Cutting planes from counting electrons and coupling spins: 5 electrons in 6 orbitals of BH⁻ at 3.30 Å

BH⁻, with its nuclei 3.30 Å apart along z. We keep 5 electrons in 6 localized ROHF/cc-pVDZ orbitals of the doublet, and freeze the other 2. Filled in the mean field: 1 = s(B), 2 = s(H). Half filled: 3 = px(B). Empty: 4 = pz(B), 5 = outer s(B), 6 = outer σ(B–H). Outer orbitals lie beyond the valence shells.

H = Σ h_pq E_pq + ½ Σ (pq|rs)(E_pq E_rs − δ_qr E_ps), where E_pq = a_p†a_q + b_p†b_q, and a and b annihilate up and down electrons. Our bounds are for this finite model, defined by these rounded integrals, with h_pq = h_qp, (pq|rs) = (qp|rs) = (rs|pq) and all others zero. Repulsion integrals under 8 were replaced by their mean field. All energies are in millihartree.
h11 = −1501, h22 = −989, h33 = −1236, h44 = −1256, h55 = −659, h66 = −407, h12 = −19, h14 = −46, h15 = 169, h16 = −10, h24 = −79, h25 = −18, h26 = 139, h45 = −10, h46 = 110, h56 = −7
(11|11) = 458, (11|22) = 172, (11|33) = 430, (11|44) = 426, (11|55) = 379, (11|66) = 194, (22|22) = 451, (22|33) = 170, (22|44) = 223, (22|55) = 169, (22|66) = 447, (33|33) = 436, (33|44) = 391, (33|55) = 364, (33|66) = 188, (44|44) = 442, (44|55) = 354, (44|66) = 244, (55|55) = 335, (55|66) = 185, (66|66) = 493
(13|13) = 90, (14|14) = 85, (15|15) = 60, (24|24) = 46, (26|26) = 100, (34|34) = 22, (35|35) = 36, (45|45) = 22, (46|46) = 48, (56|56) = 14
(11|14) = −9, (11|15) = −94, (11|16) = 10, (11|24) = 63, (11|25) = 10, (11|26) = −10, (11|46) = −70, (11|56) = −21, (22|14) = 28, (22|24) = −84, (22|25) = −12, (22|26) = −111, (22|45) = 26, (22|46) = 70, (22|56) = 43, (33|15) = −94, (33|24) = 56, (33|25) = 10, (33|26) = −8, (33|46) = −60, (33|56) = −16, (44|14) = 17, (44|15) = −82, (44|16) = 8, (44|24) = 51, (44|25) = 8, (44|26) = −28, (44|46) = −57, (55|14) = −11, (55|15) = −63, (55|24) = 47, (55|26) = −9, (55|46) = −47, (55|56) = −17, (66|14) = 20, (66|15) = −15, (66|24) = −85, (66|25) = −16, (66|26) = −150, (66|45) = 27, (66|46) = 78, (66|56) = 44
(12|14) = 20, (13|35) = −37, (14|16) = −19, (14|46) = 8, (14|56) = 22, (15|24) = −15, (15|46) = 29, (16|45) = 8, (24|25) = 10, (24|26) = 43, (24|46) = −40, (24|56) = −15, (25|26) = 14, (25|46) = −8, (26|46) = −43, (26|56) = −16, (46|56) = 18

How far can a lower bound on the energy E of the lowest doublet be raised by linear inequalities that can be derived by hand, with no new matrix conditions? The variational 2-RDM (two-electron reduced density matrix) lower bound, or bootstrap, is a semidefinite program. Its unknowns are the one- and two-body moments (expectation values), and it minimizes ⟨H⟩ under conditions that the true state meets. The moments that it finds, the minimizer, need not be those of any state. They can be taken real, and averaged over spin rotations and the changes of orbitals' signs that leave H unchanged. For an open shell, averaging over rotations makes the program smaller but the bound weaker. We start with the sum rules ⟨N⟩ = 5, ⟨E_pq N⟩ = 5⟨E_pq⟩ and ⟨S²⟩ = ¾, and with ⟨O†O⟩ ≥ 0 for every O that removes two electrons (the P condition), adds two (Q) or moves one (G). At each step we try several further conditions, and keep the cheapest that gains at least half as much as the best.

For orbital 1, say, α1 = a1†a1, β1 = b1†b1, α1′ = 1 − α1, n1 = E11, m1 = 2 − n1, q1 = n1 − 1, S1 is its spin, and z1, s1 and d1 project on zero, single and double occupation. A configuration lists the number of electrons in each orbital. The upper bound comes from a truncated configuration-interaction (CI) trial state, here CI in the configurations 221000, 211100, 021200, 201200, 201101, 201002, 121010, 111110, 021020, 211001, 021101 and 111200, at −3545.443. Its main configurations, with their weights rounded down, are 221000 93.5%, 021200 1.8%, 211100 1.3%, 201200 1.1%, 201101 0.89%, 201002 0.38%. We build several such states with the help of full CI, which is affordable here, and pick one with a small error. Full CI also guides the search, by showing how much is left to gain. Numbers are computed in floating point unless they are called proved. Proved bounds are rounded outwards. Unproved energies and gains can be off by 1 in their last digit, as we round them so that they add up. Working uses the printed numbers, an expectation value given without working uses the unrounded moments, and a 0 may be a small number rounded.

Step 1. P, Q and G give −3557.087, which leaves a gap of 11.644. We show a few of the moments, rounded, in units of 10⁻⁴. We mostly pick ones that differ a lot from the trial state's, or that a test below depends on.
moment | meaning | trial state | minimizer
d4 | pz(B) doubly occupied | 298 | 444
z1 | s(B) empty | 202 | 338
z2 | s(H) empty | 242 | 353
S1·S3 | spin correlation of s(B) and px(B) | −8 | 74
S2·S3 | spin correlation of s(H) and px(B) | −31 | −295
S3·S4 | spin correlation of px(B) and pz(B) | 29 | 369
E51 | an electron from s(B) to outer s(B) | 199 | 368
Against the trial state, the minimizer changes the terms of H that move no electrons by +22.89. Among the others, it saves most on moving an electron from s(B) to outer s(B) (−10.52), then an electron from s(H) to pz(B) (−5.00), then a pair from s(B) to pz(B) (−4.29).

To find the numbered tests, we scan thousands of simple inequalities at the minimizer, and pick a few that it breaks, favouring short ones with a large estimated gain. For contrast, we sometimes add one that it meets.

(1) The spin of px(B) can couple to pz(B) only while that holds one electron, and S3·S4 is −¾ in a singlet and ¼ in a triplet. So S3·S4 ≤ ¼ s4.
⟨¼ s4 − S3·S4⟩ = ¼(686) − 369 = −197.5, which is impossible. The trial state gives 35. Mixing in 197.5/232.5 ≈ 85% of the trial state would repair it, so alone it can close at most that much of the gap.

(2) Let F be the part of H on s(B), px(B) and pz(B), with the mean field of electrons outside (2 in orbital 2), which makes h11 = −1157, h33 = −896, h44 = −856, h13 = 0, h14 = 10 and h34 = 0.
Diagonalizing it for each number of electrons and spin that can occur there, and rounding down to eighths, shows that F is at least: (0, 0) 0, (1, ½) −1157.375, (2, 0) −1882.25, (2, 1) −1713.375, (3, ½) −1994.375, (3, 3/2) −1859, (4, 0) −1685.5, (4, 1) −1703.375, (5, ½) −1002.25, (6, 0) 112.
With X = n1 + n3 + n4 − 3 and T = S1 + S3 + S4, it follows that F ≥ L = −2028.25 + 44 X + 190 X² + 45 T². This is a subsystem constraint.
As plain numbers, the minimizer has ⟨F⟩ = −1960.77, ⟨X⟩ = 0.0615, ⟨X²⟩ = 0.1276 and ⟨T²⟩ = 0.8763, so ⟨F − L⟩ = −1960.77 + 2028.25 − 44(0.0615) − 190(0.1276) − 45(0.8763) ≈ 1.1, so it holds. The trial state gives 4.97.

(3) W = S1·S5 − S1·S3 vanishes unless s(B) has an unpaired electron. If only orbital 5 has one too, W ≥ −¾, and if only 3 has, W ≥ −¼. If both have, W is 0 in the quartet and ±½√3 in the doublets. So, rounding down, W ≥ −⅞ s1.
⟨⅞ s1 + S1·S5 − S1·S3⟩ = ⅞(34) + (−20) − 74 ≈ −64, which is impossible. The trial state gives 50. So alone it can close at most 64/114 ≈ 56% of the gap.

(4) The spin of s(H) can't pair fully with px(B) and pz(B) at once. They have spin j ≤ 1, and its product with a spin ½ is at least −(j + 1)/2. So S2·(S3 + S4) ≥ −s2.
⟨s2 + S2·S3 + S2·S4⟩ = 330 + (−295) + (−235) = −200, which is impossible. The trial state gives 25.3.

A condition's cost is its number of Lagrange multipliers: one for an equation or inequality, and r(r + 1)/2 for each spin block with r rows, which makes 2034 for P, Q and G. Its gain is the rise in the bound when we add it and solve again.
condition | cost | gain
(1) alone | 1 | 0.600
(3) alone | 1 | 0.321
(4) alone | 1 | 0.095
(1) for every choice of orbitals | 30 | 0.961
(4) for every choice of orbitals | 60 | 0.438
(3) for every choice of orbitals | 120 | 0.448
We keep (1) alone, and the gap falls to 11.044.

Step 2.
moment | meaning | trial state | minimizer
n4 | electrons in pz(B) | 850 | 1711
z1 | s(B) empty | 202 | 322
S1·S3 | spin correlation of s(B) and px(B) | −8 | 63
S3·S5 | spin correlation of px(B) and outer s(B) | −24 | −119
E51 | an electron from s(B) to outer s(B) | 199 | 369

(5) W = 2 S1·S5 − S1·S3 vanishes unless s(B) has an unpaired electron. If only orbital 5 has one too, W ≥ −3/2, and if only 3 has, W ≥ −¼. If both have, W is ¼ in the quartet and −¼ ± ½√7 in the doublets. So, rounding down, W ≥ −(13/8) s1.
⟨(13/8) s1 + 2 S1·S5 − S1·S3⟩ = (13/8)(32) + 2(−18) − 63 = −47, which is impossible. The trial state gives 86. So alone it can close at most 47/133 ≈ 35% of the gap.

(6) The spin of px(B) can couple to s(B) only while that holds one electron. So S1·S3 ≤ ¼ s1.
⟨¼ s1 − S1·S3⟩ = ¼(32) − 63 = −55, which is impossible. The trial state gives 21.5. So alone it can close at most 55/76.5 ≈ 72% of the gap.

(7) X = α3 + α5 − β5 takes integer values, so X(X − 1) ≥ 0.
⟨½X(X − 1)⟩ = ⟨β5 + α3α5 − α3β5 − α5β5⟩ = 95 + 9 − 88 − 50 = −34, which is impossible. The trial state gives 9.2. So alone it can close at most 34/43.2 ≈ 79% of the gap.

A triangle inequality says that the probabilities of an occupation pattern on three spin orbitals and of its opposite have a nonnegative sum.
condition | cost | gain
(5) alone | 1 | 0.117
(6) alone | 1 | 0.316
(7) alone | 1 | 0.161
(5), (6) and (7) | 3 | 0.493
(6) for every choice of orbitals | 30 | 0.361
(7) for every choice of orbitals | 30 | 0.171
(4) for every choice of orbitals | 60 | 0.102
(5) for every choice of orbitals | 120 | 0.255
(3) for every choice of orbitals | 120 | 0.366
all triangle inequalities | 440 | 0.504
We keep (6) alone, and the gap falls to 10.728.

Step 3.
moment | meaning | trial state | minimizer
q3 | excess electrons in px(B) | 0 | −420
s3 | px(B) singly occupied | 10000 | 9546
z1 | s(B) empty | 202 | 282
S3·S5 | spin correlation of px(B) and outer s(B) | −24 | −128
E51 | an electron from s(B) to outer s(B) | 199 | 303

(8) W = 3 S3·S5 + S2·S5 vanishes unless outer s(B) has an unpaired electron. If only orbital 3 has one too, W ≥ −9/4, and if only 2 has, W ≥ −¾. If both have, W is 1 in the quartet and −1 ± ½√7 in the doublets. So, rounding down, W ≥ −(19/8) s5.
⟨(19/8) s5 + 3 S3·S5 + S2·S5⟩ = (19/8)(85) + 3(−128) + (−8) ≈ −190, which is impossible. The trial state gives 49. So alone it can close at most 190/239 ≈ 79% of the gap.

(9) While outer s(B) holds one electron, the other orbitals have spin 0 or 1, to make ½ in all. Then S5·S = ½(S² + S5² − (S − S5)²) is ¾ or −¼. So S5·S ≥ −¼ s5.
⟨S5·S⟩ = ⟨¾ s5 + S1·S5 + S2·S5 + S3·S5 + S4·S5 + S5·S6⟩ = ¾(85) + (−17) + (−8) + (−128) + (−1) + (−17) ≈ −107
⟨¼ s5 + S5·S⟩ = ¼(85) + (−107) ≈ −86, which is impossible. The trial state gives 21.1. So alone it can close at most 86/107.1 ≈ 80% of the gap.

(10) X = β1′ + α3 + α5 − α1′ − β5 takes integer values, so X(X − 1) ≥ 0.
⟨½X(X − 1)⟩ = ⟨α1′ + β5 − α1′β1′ − α1′α3 + β1′α3 − α1′α5 + β1′α5 + α1′β5 − β1′β5 + α3α5 − α3β5 − α5β5⟩ = 296 + 105 − 282 − 163 + 167 − 103 + 92 + 92 − 103 + 11 − 96 − 63 = −47, which is impossible. The trial state gives 24.3. So alone it can close at most 47/71.3 ≈ 66% of the gap.

condition | cost | gain
(8) alone | 1 | 0.108
(9) alone | 1 | 0.080
(10) alone | 1 | 0.169
(8), (9) and (10) | 3 | 0.190
(9) for every choice of orbitals | 6 | 0.086
(10) for every choice of orbitals | 60 | 0.176
(8) for every choice of orbitals | 120 | 0.203
(3) for every choice of orbitals | 120 | 0.112
all triangle inequalities | 440 | 0.361
We keep (8), (9) and (10), and the gap falls to 10.538.

Step 4.
moment | meaning | trial state | minimizer
q3 | excess electrons in px(B) | 0 | −462
s3 | px(B) singly occupied | 10000 | 9498
z1 | s(B) empty | 202 | 285
m2n4 | holes in s(H) times electrons in pz(B) | 798 | 1402
E51 | an electron from s(B) to outer s(B) | 199 | 235
Against the trial state, the minimizer changes the terms of H that move no electrons by +22.14. Among the others, it saves most on moving an electron from s(B) to outer s(B) (−11.10), then an electron from s(H) to pz(B) (−4.73).

(11) X = α4 + α6 − α2′ takes integer values, so X(X − 1) ≥ 0.
⟨½X(X − 1)⟩ = ⟨α2′ − α2′α4 − α2′α6 + α4α6⟩ = 515 − 431 − 116 + 6 = −26, which is impossible. The trial state gives 2.5.

(12) The spin of pz(B) can couple to s(B) only while that holds one electron. So S1·S4 ≤ ¼ s1.
⟨¼ s1 − S1·S4⟩ = ¼(40) − 26 = −16, which is impossible. The trial state gives 12.1. So alone it can close at most 16/28.1 ≈ 57% of the gap.

condition | cost | gain
(11) alone | 1 | 0.134
(12) alone | 1 | 0.057
(11) for every choice of orbitals | 20 | 0.134
(12) for every choice of orbitals | 30 | 0.057
(3) for every choice of orbitals | 120 | 0.061
all triangle inequalities | 440 | 0.209
We keep (11) alone, and the gap falls to 10.404.

In one more step we solve with 6 conditions, but the one that we would keep narrows the gap by under 1%. We stop without it.

Erdahl's T1 condition is ⟨O†O + OO†⟩ ≥ 0 for any sum O of products of three annihilators. The three-body terms cancel. T2 is like T1, but for products of a creator followed by two annihilators. T2′ extends T2 by letting each of its two squares add its own single annihilators, on any of the same orbitals, to O.
These four additions cost 6, and close 11% of the gap. Leaving out each addition in turn would lose 0.497, 0.404, 0.180 and 0.134. For comparison, P, Q and G would leave 5.902 with all of T1 at a cost of 2695, or 2.465 with all of T2′ at a cost of 30201. On top of all of T2′, our inequalities would add next to nothing.

For the member of the multiplet with Sz = S, which S₊ annihilates, instead of the average over rotations, P, Q and G alone would cost 5772 and leave an energy gap of 5.076.

For the conditions that we kept, the Lagrange multipliers write H as a constant plus terms with nonnegative expectation values (a sum-of-squares certificate, too long to print). Rounding them and the trial state, checking in exact arithmetic and rounding the result outwards proves −3555.847 ≤ E ≤ −3545.442.
Evaluating the certificate in the trial state shows where the remaining gap is, rounded so as to add up: 2.090 in P, 1.770 in Q, 5.869 in G, 0.140 in (1), 0.306 in (6), 0.212 in (8), (9) and (10) and 0.017 in (11). Full CI gives −3547.596, so 2.153 of the gap is the trial state's own error.